Anisotropic chiral Rabi model: bounds on ⟨b†b⟩

A doublet (σz = ±1, σ₊ = σ₋† = |↑⟩⟨↓|) couples to untruncated oscillators a and b. In units of a's quantum,
H = a†a + b†b + 0.1σz + (aσ₊ + a†σ₋) + 0.6(b†σ₊ + bσ₋).
Enclose ⟨b†b⟩ in the lowest of the states that H connects to |0,0,↓⟩ (no quanta in a, none in b).

Bounds are rounded outwards (lower ones down, upper ones up), and pivots are rounded down. Widths come from the printed numbers.

aσ₊ annihilates |0,0,↓⟩, and b†σ₊ and a†σ₋ alternately generate |0,0,↓⟩, |0,1,↑⟩, |1,1,↓⟩, |1,2,↑⟩, |2,2,↓⟩, …. In this chain d(n) = ⟨n|H|n⟩ and β(n) = ⟨n−1|H|n⟩², counting sites from 0.
|j,j,↓⟩: d(2j) = j + j − 0.1 = 2j − 0.1, β(2j) = j.
|j,j+1,↑⟩: d(2j+1) = j + (j+1) + 0.1 = 2j + 1.1, β(2j+1) = 0.36(j+1).
Thus d = −0.1, 1.1, 1.9, 3.1, 3.9, 5.1, 5.9, 7.1, … and β = 0, 0.36, 1, 0.72, 2, 1.08, 3, 1.44, ….

The lowest state is a trial state for H + εb†b, whose lowest level therefore obeys E(ε) ≤ E(0) + ε⟨b†b⟩. So E(0) is needed from above, and E(±ε) from below. The state ψ = (100, −56, 27, −7, 2) has Σψ² = 13918 and Σdψ² = −1000 + 3449.6 + 1385.1 + 151.9 + 15.6 = 4002.2, and the links subtract 2(5600√0.36 + 1512√1 + 189√0.72 + 14√2) ≥ 10104.3, so ⟨H⟩ ≤ (4002.2 − 10104.3)/13918 ≤ −0.4384. Its own value of b†b, (3136 + 729 + 98 + 8)/13918 ≈ 0.285, is no bound.

For ε = 0.05, d(2j) = 2.05j − 0.1 and d(2j+1) = 2.05j + 1.15. For any weight q > 0, a link can lower the energy by at most qψ(n)² + (β/q)ψ(n−1)², by a completed square. So H ≥ diag R, with R(n) = d(n) − q(n) − β(n+1)/q(n+1) and q(0) = 0. The weights q(2j) = 1.25j and q(2j+1) = 1.25(j+1) give
R(2j) = 2.05j − 0.1 − 1.25j − 0.288 = 0.8j − 0.388,
R(2j+1) = 2.05j + 1.15 − 1.25(j+1) − 0.8 = 0.8j − 0.9.
Beyond site 4, R(n) ≥ R(5) = 0.7 ≥ x = −0.4249, so there the pivots of H − x, eliminated inwards by p(n) = d(n) − x − β(n+1)/p(n+1), are at least q(n). From q(5) = 3.75, rounding down:
p(4): 4.4249 − 1.08/3.75 → 4.1369
p(3): 3.6249 − 2/4.1369 → 3.1414
p(2): 2.3749 − 0.72/3.1414 → 2.1457
p(1): 1.5749 − 1/2.1457 → 1.1088
p(0): 0.3249 − 0.36/1.1088 → 0.0002
All are positive, so E(0.05) ≥ −0.4249.

For ε = −0.05, d(2j) = 1.95j − 0.1 and d(2j+1) = 1.95j + 1.05. The same q gives R(2j) = 0.7j − 0.388 and R(2j+1) = 0.7j − 1. Beyond site 4, R(n) ≥ R(5) = 0.4 ≥ x = −0.4537, and from q(5) = 3.75:
p(4): 4.2537 − 1.08/3.75 → 3.9657
p(3): 3.4537 − 2/3.9657 → 2.9493
p(2): 2.3037 − 0.72/2.9493 → 2.0595
p(1): 1.5037 − 1/2.0595 → 1.0181
p(0): 0.3537 − 0.36/1.0181 → 0.0001
So E(−0.05) ≥ −0.4537.

Hence ⟨b†b⟩ ≥ (−0.4249 + 0.4384)/0.05 = 0.27 and ⟨b†b⟩ ≤ (−0.4384 + 0.4537)/0.05 = 0.306. With more digits in the energies, and ⟨b†b⟩ ≈ 0.289 as the scale:
last site kept | ε | lower | upper | width/⟨b†b⟩
2 | ±0.1 | 0.13 | 0.45 | 1.1
2 | ±0.01 | −1.08 | 1.65 | 9.4
2 | ±0.001 | −13.4 | 13.9 | 94
4 | ±0.1 | 0.268 | 0.311 | 0.15
4 | ±0.01 | 0.273 | 0.304 | 0.11
4 | ±0.001 | 0.15 | 0.42 | 0.93
8 | ±0.1 | 0.269 | 0.310 | 0.14
8 | ±0.01 | 0.2865 | 0.2906 | 0.014
8 | ±0.001 | 0.28837 | 0.28878 | 0.0014

The curvature −E″(0) ≈ 0.40 adds about 0.40|ε| to the width at small ε, while errors in the energies are divided by |ε|. From the row with last site 8 and ε = ±0.001, 0.28837 ≤ ⟨b†b⟩ ≤ 0.28878.